Matching powers in a factorization for a sextic potential in three dimensions

(a) A particle in three dimensions has H = −∇² + V with V = r⁶ + 2r⁴ − 11r²/2 (ħ²/2m = 1). E₀ is its lowest energy with angular momentum ℓ = 1. Choose the factorization so as to cancel as much of V as possible. Does it give E₀ exactly?
(b) As in (a), with V = r⁶ + 6r⁴ + 5r²/2.

Bounds are rounded outwards (lower ones down, upper ones up). Gaps and percentages come from the rounded numbers as printed.

(a) Writing ψ = rYf(r), with Y a spherical harmonic, makes f a radial function in 5 dimensions, with ∇²f = f″ + 4f′/r and weight r⁴.

For real W(r), integrating ‖f′ + Wf‖² by parts gives H = A†A + U, with A = d/dr + W and U = V + div W − W², where div W = W′ + 4W/r (it is enough to treat f that vanish near r = 0). As A†A ≥ 0, E₀ ≥ inf U, and a number lies under U if the difference can be written with no negative term. Take W = ar³ + br, and cancel the coefficients in U of
  r⁶: 1 − a² = 0, take a = 1
  r⁴: 2 − 2ab = 2 − 2b = 0, so b = 1

With W = r³ + r,
  div W = 7r² + 5 and W² = r⁶ + 2r⁴ + r²
  U = r²/2 + 5
  U − 5 = r²/2 ≥ 0
so E₀ ≥ 5, though not with equality, as U isn't constant.

It pays to cancel less. For W = 29r³/30 + 11r/10,
  div W = 203r²/30 + 11/2 and W² = 841r⁶/900 + 319r⁴/150 + 121r²/100
  U = 59r⁶/900 − 19r⁴/150 + 17r²/300 + 11/2
  U − 2473/450 = 59r⁶/900 − 19r⁴/150 + 17r²/300 + 1/225 = (r² − 1)²(59r²/900 + 1/225) ≥ 0
so E₀ ≥ 2473/450 > 5.495.

Upper bound. The mean energy of any trial state is at least E₀. The state f = e^(−ar²/2) has ⟨rⁿ⁺²⟩/⟨rⁿ⟩ = (n + 5)/(2a), and kinetic energy 5a/2. So ⟨H⟩ = 5a/2 + 315/(8a³) + 35/(2a²) − 55/(4a), which has a minimum near a = 2.61, and a = 5/2 gives E₀ ≤ 25/4 + 63/25 + 14/5 − 11/2 = 607/100 = 6.07.

A more flexible state does better. Take f = (1 + 5r²/2)φ with φ = e^(−15r²/8), so that f′/φ = 5r/4 − 75r³/8. Averaging over the normalized φ², ⟨rⁿ⁺²⟩/⟨rⁿ⟩ = 2(n + 5)/15, so ⟨r²⟩ = 2/3, ⟨r⁴⟩ = 28/45, ⟨r⁶⟩ = 56/75, ⟨r⁸⟩ = 1232/1125 and ⟨r¹⁰⟩ = 32032/16875. Then
  norm = ⟨25r⁴/4 + 5r² + 1⟩ = 35/9 + 10/3 + 1 = 74/9
  kinetic = ⟨5625r⁶/64 − 375r⁴/16 + 25r²/16⟩ = 525/8 − 175/12 + 25/24 = 625/12
  potential = ⟨25r¹⁰/4 + 35r⁸/2 − 187r⁶/8 − 51r⁴/2 − 11r²/2⟩ = 8008/675 + 4312/225 − 1309/75 − 238/15 − 11/3 = −4022/675
and E₀ ≤ (625/12 − 4022/675)/(74/9) < 5.610.

So 5.495 ≤ E₀ ≤ 5.610, a gap of 1.4% of the height above the bottom of the well (8.14). Numerically (uncertified) E₀ ≈ 5.5269. On the same scale the lower bounds 5.000 and 5.495 miss it by 6.5% and 0.39%, and the upper bounds 6.070 and 5.610 by 6.7% and 1.0%.

(b) Take W = ar³ + br, and cancel the coefficients in U of
  r⁶: 1 − a² = 0, take a = 1
  r⁴: 6 − 2ab = 6 − 2b = 0, so b = 3

With W = r³ + 3r,
  div W = 7r² + 15 and W² = r⁶ + 6r⁴ + 9r²
  U = r²/2 + 15
  U − 15 = r²/2 ≥ 0
so E₀ ≥ 15, though not with equality, as U isn't constant.

It pays to cancel less. For W = 49r³/50 + 153r/50,
  div W = 343r²/50 + 153/10 and W² = 2401r⁶/2500 + 7497r⁴/1250 + 23409r²/2500
  U = 99r⁶/2500 + 3r⁴/1250 − 9r²/2500 + 153/10
  U − 7649/500 = 99r⁶/2500 + 3r⁴/1250 − 9r²/2500 + 1/500 = (81/50000)(r² − 10/9)² + 99r⁶/2500 + 39r⁴/50000 ≥ 0
so E₀ ≥ 7649/500 = 15.298.

Upper bound. The state f = e^(−ar²/2) has ⟨rⁿ⁺²⟩/⟨rⁿ⟩ = (n + 5)/(2a), and kinetic energy 5a/2. So ⟨H⟩ = 5a/2 + 315/(8a³) + 105/(2a²) + 25/(4a), which has a minimum near a = 4.00, and a = 4 gives E₀ ≤ 10 + 315/512 + 105/32 + 25/16 = 7915/512 < 15.459.

A more flexible state does better. Take f = (1 + 3r²/2)φ with φ = e^(−21r²/8), so that f′/φ = −63r³/8 − 9r/4. Averaging over the normalized φ², ⟨rⁿ⁺²⟩/⟨rⁿ⟩ = 2(n + 5)/21, so ⟨r²⟩ = 10/21, ⟨r⁴⟩ = 20/63, ⟨r⁶⟩ = 40/147, ⟨r⁸⟩ = 880/3087 and ⟨r¹⁰⟩ = 22880/64827. Then
  norm = ⟨9r⁴/4 + 3r² + 1⟩ = 5/7 + 10/7 + 1 = 22/7
  kinetic = ⟨3969r⁶/64 + 567r⁴/16 + 81r²/16⟩ = 135/8 + 45/4 + 135/56 = 855/28
  potential = ⟨9r¹⁰/4 + 33r⁸/2 + 197r⁶/8 + 27r⁴/2 + 5r²/2⟩ = 5720/7203 + 4840/1029 + 985/147 + 30/7 + 25/21 = 127310/7203
and E₀ ≤ (855/28 + 127310/7203)/(22/7) < 15.340.

So 15.298 ≤ E₀ ≤ 15.340, a gap of 0.27% of the height above the bottom of the well. Numerically (uncertified) E₀ ≈ 15.3218. On the same scale the lower bounds 15.000 and 15.298 miss it by 2.1% and 0.16%, and the upper bounds 15.459 and 15.340 by 0.90% and 0.12%.